Kerr modes with frequency doubling on a bow tie

The a are boson annihilation operators, with no limit on the numbers n = a†a. Enclose the lowest eigenvalue E₀ of
  (a) H = 6a₁†a₁ + 6a₂†a₂ − 2a₃†a₃ + 6a₄†a₄ + 6a₅†a₅ + 2a₁†²a₁² + 2a₂†²a₂² + 3a₃†²a₃² + 2a₄†²a₄² + 2a₅†²a₅² − (12a₁ + 12a₂ + 12a₄ + 12a₅ + 6a₂†²a₁ + 4a₃†²a₁ + 4a₃†²a₂ + 4a₄†²a₃ + 4a₅†²a₃ + 6a₅†²a₄ + h.c.)
  (b) H = 4a₁†a₁ + 4a₂†a₂ + 4a₃†a₃ + 4a₄†a₄ + 4a₅†a₅ + a₁†²a₁² + a₂†²a₂² + 3a₃†²a₃² + a₄†²a₄² + a₅†²a₅² − (8a₁ + 8a₂ + 6a₃ + 8a₄ + 8a₅ + 2a₂†²a₁ + 4a₃†²a₁ + 4a₃†²a₂ + 4a₄†²a₃ + 4a₅†²a₃ + 2a₅†²a₄ + h.c.)
  (c) H = −4a₁†a₁ − 4a₂†a₂ − 8a₃†a₃ − 4a₄†a₄ − 4a₅†a₅ + 3a₁†²a₁² + 3a₂†²a₂² + 2a₃†²a₃² + 3a₄†²a₄² + 3a₅†²a₅² − (12a₁ + 12a₂ + 12a₃ + 12a₄ + 12a₅ + a₂†²a₁ + a₃†²a₁ + a₃†²a₂ + a₄†²a₃ + a₅†²a₃ + a₅†²a₄ + h.c.)

(a) With |A|² = A†A, put each term that changes the n's into a square:
  (3/2)|4a₁ − a₂²|² = 24a₁†a₁ + (3/2)a₂†²a₂² − (6a₂†²a₁ + h.c.)
  |4a₁ − a₃²|² = 16a₁†a₁ + a₃†²a₃² − (4a₃†²a₁ + h.c.)
  |4a₂ − a₃²|² = 16a₂†a₂ + a₃†²a₃² − (4a₃†²a₂ + h.c.)
  |4a₃ − a₄²|² = 16a₃†a₃ + a₄†²a₄² − (4a₄†²a₃ + h.c.)
  |4a₃ − a₅²|² = 16a₃†a₃ + a₅†²a₅² − (4a₅†²a₃ + h.c.)
  |6a₄ − a₅²|² = 36a₄†a₄ + a₅†²a₅² − (6a₅†²a₄ + h.c.)
  4|−3 + a₁|² = 36 + 4a₁†a₁ − (12a₁ + h.c.)
  3|−4 + a₂|² = 48 + 3a₂†a₂ − (12a₂ + h.c.)
  3|−4 + a₄|² = 48 + 3a₄†a₄ − (12a₄ + h.c.)
  6|−2 + a₅|² = 24 + 6a₅†a₅ − (12a₅ + h.c.)
Since a†²a² = n(n − 1), what is left is −156 and a function of each whole number n:
  2n₁(n₁ − 1) − 38n₁ ≥ −200, at n₁ = 10
  (1/2)n₂(n₂ − 1) − 13n₂ ≥ −91, at n₂ = 13
  n₃(n₃ − 1) − 34n₃ ≥ −306, at n₃ = 17
  n₄(n₄ − 1) − 33n₄ ≥ −289, at n₄ = 17
  nothing on site 5
The squares are nonnegative, so adding all this gives E₀ ≥ −1042.

For an upper bound, take coherent states with α = (3.2, 3.6, 3.8, 3.8, 4.2), which replace each a and a† by its α. Then ⟨H⟩ = 6·10.24 + 6·12.96 − 2·14.44 + 6·14.44 + 6·17.64 + 2·104.8576 + 2·167.9616 + 3·208.5136 + 2·208.5136 + 2·311.1696 − 24·3.2 − 24·3.6 − 24·3.8 − 24·4.2 − 12·41.472 − 8·46.208 − 8·51.984 − 8·54.872 − 8·67.032 − 12·67.032 = −904.6704.

Hence −1042 ≤ E₀ ≤ −904.6704, a gap of 15% of the trial energy's depth below the vacuum (at 0).

(b) Take
  (1/2)|4a₁ − a₂²|² = 8a₁†a₁ + (1/2)a₂†²a₂² − (2a₂†²a₁ + h.c.)
  (2/3)|6a₁ − a₃²|² = 24a₁†a₁ + (2/3)a₃†²a₃² − (4a₃†²a₁ + h.c.)
  |4a₂ − a₃²|² = 16a₂†a₂ + a₃†²a₃² − (4a₃†²a₂ + h.c.)
  (2/3)|6a₃ − a₄²|² = 24a₃†a₃ + (2/3)a₄†²a₄² − (4a₄†²a₃ + h.c.)
  (2/3)|6a₃ − a₅²|² = 24a₃†a₃ + (2/3)a₅†²a₅² − (4a₅†²a₃ + h.c.)
  (1/3)|6a₄ − a₅²|² = 12a₄†a₄ + (1/3)a₅†²a₅² − (2a₅†²a₄ + h.c.)
  2|−4 + a₁|² = 32 + 2a₁†a₁ − (8a₁ + h.c.)
  2|−4 + a₂|² = 32 + 2a₂†a₂ − (8a₂ + h.c.)
  (3/2)|−4 + a₃|² = 24 + (3/2)a₃†a₃ − (6a₃ + h.c.)
  2|−4 + a₄|² = 32 + 2a₄†a₄ − (8a₄ + h.c.)
  4|−2 + a₅|² = 16 + 4a₅†a₅ − (8a₅ + h.c.)
What is left is −136 and
  n₁(n₁ − 1) − 30n₁ ≥ −240, at n₁ = 15
  (1/2)n₂(n₂ − 1) − 14n₂ ≥ −105, at n₂ = 14
  (4/3)n₃(n₃ − 1) − (91/2)n₃ ≥ −411, at n₃ = 18
  (1/3)n₄(n₄ − 1) − 10n₄ ≥ −80, at n₄ = 15
  nothing on site 5
So E₀ ≥ −972.

For an upper bound, take coherent states with α = (3.5, 4, 4, 4.5, 5). Then ⟨H⟩ = 4·12.25 + 4·16 + 4·16 + 4·20.25 + 4·25 + 150.0625 + 256 + 3·256 + 410.0625 + 625 − 16·3.5 − 16·4 − 12·4 − 16·4.5 − 16·5 − 4·56 − 8·56 − 8·64 − 8·81 − 8·100 − 4·112.5 = −834.875.

Hence −972 ≤ E₀ ≤ −834.875, a gap of 16% of the trial energy's depth below the vacuum (at 0).

(c) Take
  (1/6)|3a₁ − 2a₂²|² = (3/2)a₁†a₁ + (2/3)a₂†²a₂² − (a₂†²a₁ + h.c.)
  (1/3)|3a₁ − a₃²|² = 3a₁†a₁ + (1/3)a₃†²a₃² − (a₃†²a₁ + h.c.)
  (1/3)|3a₂ − a₃²|² = 3a₂†a₂ + (1/3)a₃†²a₃² − (a₃†²a₂ + h.c.)
  |a₃ − a₄²|² = a₃†a₃ + a₄†²a₄² − (a₄†²a₃ + h.c.)
  |a₃ − a₅²|² = a₃†a₃ + a₅†²a₅² − (a₅†²a₃ + h.c.)
  (1/2)|2a₄ − a₅²|² = 2a₄†a₄ + (1/2)a₅†²a₅² − (a₅†²a₄ + h.c.)
  6|−2 + a₁|² = 24 + 6a₁†a₁ − (12a₁ + h.c.)
  6|−2 + a₂|² = 24 + 6a₂†a₂ − (12a₂ + h.c.)
  (6/5)|−5 + 2a₃|² = 30 + (24/5)a₃†a₃ − (12a₃ + h.c.)
  6|−2 + a₄|² = 24 + 6a₄†a₄ − (12a₄ + h.c.)
  6|−2 + a₅|² = 24 + 6a₅†a₅ − (12a₅ + h.c.)
What is left is −126 and
  3n₁(n₁ − 1) − (29/2)n₁ ≥ −51/2, at n₁ = 3
  (7/3)n₂(n₂ − 1) − 13n₂ ≥ −25, at n₂ = 3
  (4/3)n₃(n₃ − 1) − (74/5)n₃ ≥ −244/5, at n₃ = 6
  2n₄(n₄ − 1) − 12n₄ ≥ −24, at n₄ = 3
  (3/2)n₅(n₅ − 1) − 10n₅ ≥ −22, at n₅ = 4
So E₀ ≥ −2713/10 = −271.3.

For an upper bound, take coherent states with α = (1.6, 1.8, 2.4, 1.8, 1.8). Then ⟨H⟩ = −4·2.56 − 4·3.24 − 8·5.76 − 4·3.24 − 4·3.24 + 3·6.5536 + 3·10.4976 + 2·33.1776 + 3·10.4976 + 3·10.4976 − 24·1.6 − 24·1.8 − 24·2.4 − 24·1.8 − 24·1.8 − 2·5.184 − 2·9.216 − 2·10.368 − 2·7.776 − 2·7.776 − 2·5.832 = −232.6096.

Hence −271.3 ≤ E₀ ≤ −232.6096, a gap of 17% of the trial energy's depth below the vacuum (at 0).